Quantum bond vibrations in tetramethyleneethane, C₆H₈

In a Su–Schrieffer–Heeger model without Coulomb terms, 6 π electrons in all, each of spin ½, move on 6 carbon atoms, bonded along 1–2–3, 2–4–5, 4–6. The one-electron matrix h has −t on each of the 5 bonds, and each t is the coordinate of its own untruncated oscillator, with the potential (t − 1)²/κ and the quantum ω. In units of an unstrained bond's hopping, κ = 1 and ω = 0.05. Enclose the ground energy E, counted from the free oscillators' zero-point energy.

Bounds are rounded outwards (lower ones down, upper ones up), and both terms of a bond's energy are rounded so as to lower it. The tables' gaps come from the printed numbers.

At t = 1, det(x + h) = x²(x − 1)(x + 1)(x − 2)(x + 2). The occupied Hückel levels are −2.000, −1.000, 0, which give −6.000. A Lewis structure that doubles 2–3, 4–6, at t = 2, gives E ≤ −2·3 = −6.

At any geometry the electrons' energy is at least −tr|X|, with X = h − μ, and tr|X| ≤ tr(A + XA⁻¹X)/2 for every matrix A > 0. That is quadratic in the t's, so H lies above a set of softened harmonic oscillators. For μ = 0 and a diagonal A, each atom adds −A/2. A bond gains −ct², with c the mean of 1/A on its two atoms, and its ground energy is −c/(1 − κc) + (ω/2)(√(1 − κc) − 1).
A = 2.3, as in McClelland's bound, gives E ≥ −6·1.15 − 5(0.7693 + 0.0063) = −10.778. Better, take A = 1.8 on the four atoms with one bond and 3 on the two atoms with three bonds:
four bonds of type 1–3: c = 4/9, 1 − κc = 5/9, energy −0.8 − 0.0064
one bond of type 3–3: c = 1/3, 1 − κc = 2/3, energy −0.5 − 0.0046
So E ≥ −(4·1.8 + 2·3)/2 − 4·0.8064 − 1·0.5046 = −10.3302.

From above, relaxing the bonds to t = 1 + κp, with p the bond order, moves the levels to −3.09, −1.84, 0, at an elastic cost of 1.935. From the unrounded levels, that determinant gives E ≤ −7.914, and mixing in states with one phonon and one electron–hole pair gives E ≤ −7.927 (10 ms). The unrounded levels' HOMO–LUMO gap stays at 0. The tables give upper minus lower bound relative to the upper bound's gain over Hückel, here 1.927. The choice A = |X|, with μ at the Fermi level, makes the inequality exact at one geometry. The first two rows are worked above, and the last bound is a separate certificate with a full matrix A.
A | E ≥ | gap
a number | −10.778 | 148%
by number of bonds | −10.3302 | 125%
|X| with every t ≈ 1.60 | no bound: A is singular | undefined
|X| at the relaxed geometry | no bound: A is singular | undefined
optimized (0.1 s) | −8.608 | 35%

The optimized A leaves frequencies of 0.03, 0.03, 0.72, 0.76, 0.81 times ω. Against the determinant it loses 0.694, 90.4% of that in the potential's minimum and 9.6% in zero-point energy, while the phonon admixture gains 0.013. Uncertified:
bonds | relaxed t | mean t in the lower bound
1–2, 2–3, 4–5, 4–6 | 1.68 | 1.67
2–4 | 1.25 | 1.25

one change | range of relaxed t | E ≥, relaxed A | E ≥, optimized A | E ≤ | gap
ω = 0.03 | as above | singular | −8.581 | −7.922 | 34%
ω = 0.3 | as above | singular | −8.919 | −7.982 | 47%
ω = 0.5 | as above | singular | −9.144 | −8.019 | 56%
ω = 1 | as above | singular | −9.642 | −8.093 | 74%
κ = 0.1 | 1.03 to 1.07 | singular | −6.284 | −6.191 | 49%
κ = 0.2 | 1.06 to 1.13 | singular | −6.535 | −6.382 | 40%
κ = 0.3 | 1.09 to 1.20 | singular | −6.787 | −6.574 | 37%
κ = 1.2 | 1.29 to 1.82 | singular | −9.144 | −8.316 | 36%
κ = 1.5 | 1.34 to 2.03 | singular | −9.957 | −8.901 | 36%